Relaxation rate of a birth–death process with saturable gain

A count n = 0, 1, 2, … rises by one at rate b(n) = 6n²/(n² + 4) + 6(n + 1)/(n + 5) (cooperative self-activation + saturable gain) and falls by one at rate d(n) = 2n (decay). Bound the generator's gap Δ, with no cut-off on n.

Bounds are rounded outwards (lower ones down, upper ones up), and the constant B in Hardy's inequality is rounded up. Percentages come from the printed bounds.

For any observable f, the differences f(n+1) − f(n) decay under a tridiagonal matrix whose row n is −d(n), a(n) = b(n) + d(n+1), −b(n+1). Constants drop out, so its lowest level is Δ. A positive trial vector with successive ratios v(n) gives Chen's Barta-type bound Δ ≥ inf κ(n), κ = a(n) − d(n)/v(n−1) − b(n+1)v(n).
With v = 1, κ = (2n⁶ + 26n⁵ + 98n⁴ + 238n³ − 12n² − 976n)/[(n + 6)(n + 5)(n² + 2n + 5)(n² + 4)], and runs 0, −13/35, 38/91, 1.02, 1.36, 1.55, …. Its least value is at n = 1, and gives no bound.

From π(n+1)/π(n) = b(n)/d(n+1), the equilibrium π runs 0.261, 0.157, 0.125, 0.116, 0.104, 0.085, 0.062, 0.041, 0.024, 0.013, 0.0066, 0.0031, …, with median 2. Hardy's inequality gives Δ ≥ 1/(4B), where B is the largest product of a tail's probability and the resistance Σ1/(πb) between it and the median. From the unrounded π, the largest on each side are 0.261 × 5.19 for n ≤ 0 and 0.237 × 3.82 for n ≥ 5. So Δ ≥ 1/(4 × 1.36) ≥ 0.183.

To force κ ≥ x, take p(n) = b(n+1)v(n) from the pivots p(n) = a(n) − x − b(n)d(n)/p(n−1). Long values of b, d and a are shown to five digits, but used unrounded:
n | b | d | a | p at x = 0.68, rounded down | at 0.7, up
0 | 1.2 | 0 | 3.2 | 2.52 | 2.5
1 | 3.2 | 2 | 7.2 | 3.98 | 3.94
2 | 39/7 | 4 | 81/7 | 5.29 | 5.22
3 | 93/13 | 6 | 197/13 | 6.35 | 6.24
4 | 122/15 | 8 | 272/15 | 7.2 | 7.01
5 | 1272/145 | 10 | 3012/145 | 7.9 | 7.56
6 | 507/55 | 12 | 1277/55 | 8.53 | 7.89
7 | 506/53 | 14 | 1354/53 | 9.19 | 7.91
8 | 2166/221 | 16 | 6144/221 | 10 | 7.28
9 | 5952/595 | 18 | 30.003 | 11.3 | 4.57
10 | 661/65 | 20 | 2091/65 | – | −13
As p(9) ≥ b(10), continue with v = 1. Then κ(10 + j) − 0.68 ≥ (33j⁶ + 2409j⁵ + 72363j⁴ + 1148631j³ + 10174404j² + 47668560j + 92136000)/[25(j + 16)(j + 15)(j² + 20j + 104)(j² + 22j + 125)] ≥ 0, so Δ ≥ 0.68. The pivot −13 shows that a finite block has a level at or below 0.7, so Δ ≤ 0.7.

The same two tests, with x optimized:
pivots kept | tail v | Δ ≥ | Δ ≤ | width over the best upper bound | seconds
3 | 1 | 0.0555 | 1.42 | 198% | 0.3
5 | 1 | 0.511 | 0.943 | 63% | 0.3
8 | 1 | 0.673 | 0.737 | 9.3% | 0.3
10 | 1 | 0.6871 | 0.702 | 2.2% | 0.3
13 | 1 | 0.68959 | 0.69062 | 0.15% | 0.3
15 | 1 | 0.689696 | 0.68983 | 0.019% | 0.3
18 | 1 | 0.689707 | 0.689712 | <0.001% | 0.3

So 0.689707 ≤ Δ ≤ 0.689712, a width of under 0.001% of the upper bound. Hardy reaches 27% of that bound. The test function n has ⟨b⟩/Var n ≈ 5.38/6.46, about 1.21 times that bound (uncertified).